Two equal rooms joined by three doors

The hard box 0 < x < 28, 0 < y < 12 has a thin hard wall at x = 14, open for 0 < y < 1, 5 < y < 8 and 9 < y < 11. Bound the lowest levels of the continuum −∇².

Bounds, including those on the lowest level's shift, are rounded outwards (lower ones down, upper ones up). Gaps and the shift come from the printed numbers.

Without the wall, the first levels are 29π²/3528 = 0.08113 and 85π²/7056 = 0.11889404. With the doors shut, the first is 85π²/7056 = 0.11889404. At energy E, the mode sin qy with q = mπ/12 has κ = √(q² − E), and with unit value at the wall and zero at both ends, its slope drops there by D = 2κ coth 14κ.

Weinstein's method lowers the levels by relaxing ψ = 0 on the wall to the single condition ∫gψ dy = 0. Take g = 2 on (1.25, 4.75), 12 on (4.75, 5), 10 on (8, 8.25), 4 on (8.25, 8.75), 7 on (8.75, 9), 3 on (11, 11.25) and 1 on (11.25, 12), so that G = ∫g sin qy dy = [2 cos(5q/4) + 10 cos(19q/4) − 12 cos(5q) + 10 cos(8q) − 6 cos(33q/4) + 3 cos(35q/4) − 7 cos(9q) + 3 cos(11q) − 2 cos(45q/4) − cos(12q)]/q. At E = 0.113:

m | κ | D | G | G²/D ≤
1 | 0.21086i | −2.198 | 12.878 | −75.45
2 | 0.40144 | 0.8029 | 1.338 | 2.23
3 | 0.7098 | 1.420 | 4.435 | 13.86
4 | 0.9918 | 1.984 | −0.443 | 0.10
5 | 1.265 | 2.530 | −6.005 | 14.26
6 | 1.5344 | 3.069 | 4.393 | 6.29
7 | 1.8015 | 3.603 | 3.830 | 4.08
8 | 2.06724 | 4.1345 | −7.7799 | 14.64
9 | 2.332 | 4.664 | 1.532 | 0.51
10 | 2.5963 | 5.193 | −2.512 | 1.22

The later terms add at most 17.66, for a total of at most −0.6. A negative total means that the constraint removes the one level below E, so λ₁ ≥ 0.113. From above, let ψ solve −∇²ψ = Eψ in each room. Across the doors it is piecewise linear, with 0 at the ends and 0 at 0.5, 5 at 5.5, 6 at 6.5, 5 at 7.5, 2 at 9.5, 2 at 10 and 2 at 10.5. Its transform is F = [−10 sin(5q) + 9 sin(11q/2) + 2 sin(13q/2) + 9 sin(15q/2) − 10 sin(8q) − 4 sin(9q) + 4 sin(19q/2) + 4 sin(21q/2) − 4 sin(11q)]/q². At E = 0.115:

m | κ | D | F | F²D ≤
1 | 0.215548i | −3.461 | 14.6395 | −741.7
2 | 0.39894 | 0.7979 | −5.778 | 26.7
3 | 0.7084 | 1.417 | −7.784 | 85.9
4 | 0.9908 | 1.982 | 2.703 | 14.5
5 | 1.2643 | 2.5286 | 7.8746 | 156.8
6 | 1.534 | 3.068 | −4.626 | 65.7
7 | 1.801 | 3.602 | −3.901 | 54.9
8 | 2.067 | 4.134 | 4.146 | 71.1
9 | 2.3317 | 4.663 | −1.036 | 5.1
10 | 2.596 | 5.192 | 1.059 | 5.9

The later terms add at most 115.4, for a total of at most −139.7. This has the sign of ∫|∇ψ|² − Eψ², so λ₁ ≤ 0.115. With several functions of each kind the sums become matrices, whose negative eigenvalues count the levels. The first row below starts afresh, with a constant g on each piece of wall and a single hat function in each door, and later rows subdivide these, most finely near the wall's tips. Levels that the first row already fixes to within 0.05% are left out.

functions g, ψ | λ₁ | λ₃ | λ₅ | λ₁'s gap/shift | time
3, 3 | 0.1112 to 0.1152 | 0.238 to 0.255 | 0.3219 to 0.3233 | 76% | 0.2 s
13, 12 | 0.11333 to 0.11388 | 0.2468 to 0.2491 | 0.3222 to 0.3226 | 10% | 0.3 s
26, 25 | 0.11353 to 0.11367 | 0.2476 to 0.2483 | 0.3223 to 0.3225 | 2.6% | 0.6 s
53, 54 | 0.113589 to 0.113603 | 0.2479 to 0.2480 | 0.3223 to 0.3224 | 0.26% | 0.8 s

The shift of λ₁ from the shut room is 0.005291 to 0.005306, and the table divides by the first. This shift is also the splitting from the lowest odd state, since that ignores the doors.